Deep tunnelling of CD₃ in 2-methylaniline

The CD₃ group of 2-methylaniline (SMILES Cc1ccccc1N) turns about its C–C bond. In cm⁻¹, on 2π-periodic functions,

H = −2.75 d²/dφ² + V, V = 742(1 − cos 3φ)/2 − 99(1 − cos 6φ)/2.

V was fitted to MP2/def2-TZVP energies along a relaxed scan, and F = 2.75 comes from the reduced moment of inertia; the rounded numbers define H.

The ground state, of energy E₀, has period 2π/3. The lowest level whose state gains a phase exp(2πi/3) over that angle lies higher by δ. Bound δ without subtracting two energies. All claims are about this model, not about experiment.

Bounds on E₀, δ and the integrals M and R are rounded outwards (lower ones down, upper ones up), but the tabulated q± and ψ± to the nearest. Ratios, percentages and bounds on δ come from the printed numbers.

Put θ = 3φ, let ψ be the ground state, and write M = ∫ψ² dθ and R = ∫ψ⁻² dθ over one period. Write the other state as fψ, with f(θ + 2π) = exp(2πi/3)f(θ). Then δ = min 24.75∫ψ²|f′|²/∫ψ²|f|². Over any period f changes by √3|f|, so by Cauchy–Schwarz 3|f|² ≤ R∫ψ²|f′|², and δ ≥ 74.25/(MR). Since 4·99 < 742, V rises all the way from θ = 0 to π, and ψ falls. Now try f = 1 + (exp(2πi/3) − 1)t, with t(θ) = R⁻¹∫₀^θ ψ⁻². It has |f|² = 1 − 3t(1 − t), and ψ²t ≤ θ/R up to π, so ∫ψ²|f|² ≥ M − 3π²/R and δ ≤ 74.25/(MR − 3π²).

A rough E₀ is enough. With c = cos θ, exp(1.9c) has local energy 182.6525 − 323.975c + 188.3475c² ≥ 43.3, which is Barta's lower bound. The state cos^8(θ/2) has ⟨c⟩ = 8/9 and energy 24.75·8²/60 + 742/18 − 99·17/(9·10) ≈ 26.40 + 41.22 − 18.70. So 43.3 ≤ E₀ ≤ 49.

Start at the barrier top with ψ = 1, ψ′ = 0, and follow ψ″ = qψ, q = (V − E₀)/24.75, into the well. By Sturm's comparison a larger q makes ψ larger. On 4 steps of 45°, use q₊ = (max V − 43.3)/24.75 or q₋ = (min V − 49)/24.75, with values of ψ± at each step's end:

θ | V | q₋ | q₊ | ψ₋ | ψ₊
180° to 135° | 742.0 to 583.8 | 21.61 | 28.23 | 19.3 | 32.5
135° to 90° | 583.8 to 272.0 | 9.010 | 21.84 | 259 | 1360
90° to 45° | 272.0 to 59.2 | 0.4106 | 9.240 | 931 | 18800
45° to 0° | 59.2 to 0.0 | −1.980 | 0.6409 | held | 70600

The first entries are cosh(4.649π/4) and cosh(5.313π/4). ψ₋ is held constant from the step on which it would turn down, since the true ψ keeps rising. Integrating exactly, M ≤ 2∫ψ₊² ≤ 3.41×10⁹ and R ≤ 2∫ψ₋⁻² ≤ 0.431, which already proves δ ≥ 5.05×10⁻⁸ cm⁻¹. The table refines the steps, and its starred rows use 48.843 ≤ E₀ ≤ 48.845, from 9 plane waves and a Schur complement.

steps | M | R | δ | upper/lower | time
4 | [1970000, 3.41×10⁹] | [0.376, 0.431] | [5.05×10⁻⁸, 0.000101] | 2000 | 1 ms
20 | [5.26×10⁷, 2.66×10⁸] | [0.3770, 0.3816] | [7.31×10⁻⁷, 3.75×10⁻⁶] | 5.1 | 2 ms
100 | [9.37×10⁷, 1.53×10⁸] | [0.3775, 0.3797] | [1.27×10⁻⁶, 2.10×10⁻⁶] | 1.65 | 8 ms
500 | [1.05×10⁸, 1.37×10⁸] | [0.3777, 0.3795] | [1.42×10⁻⁶, 1.88×10⁻⁶] | 1.32 | 40 ms
2500 | [1.07×10⁸, 1.34×10⁸] | [0.3777, 0.3794] | [1.46×10⁻⁶, 1.84×10⁻⁶] | 1.26 | 200 ms
2500* | [1.080×10⁸, 1.093×10⁸] | [0.379326, 0.379347] | [1.790×10⁻⁶, 1.813×10⁻⁶] | 1.013 | 200 ms
20000* | [1.0857×10⁸, 1.0874×10⁸] | [0.3793350, 0.3793380] | [1.8000×10⁻⁶, 1.8029×10⁻⁶] | 1.0016 | 1.4 s

At 2500 steps the rough E₀ accounts for 94% of ln(upper/lower). In the end E₀ is known to 0.002 cm⁻¹ and δ to 2.9×10⁻⁹, or 0.16% of itself; subtraction would need both levels to 11 digits (uncertified, it gives 1.8014×10⁻⁶). Half a tunnelling period of the CD₃ group in 2-methylaniline is about 9.3×10⁻⁶ s. Mathieu's deep-well formula 148.5·√(2/π)·s^(3/4)·exp(−4√s), with s = 742/24.75 ≈ 29.9798 and the term −99(1 − cos 6φ)/2 ignored, gives 4.67×10⁻⁷, or 0.259 times the lower bound.

Gaps and ratios use the printed bounds unless stated. Intermediate decimals and uncertified values are each rounded from full precision. The final bounds are the row with 20000 steps, and the worked staircase is the first row.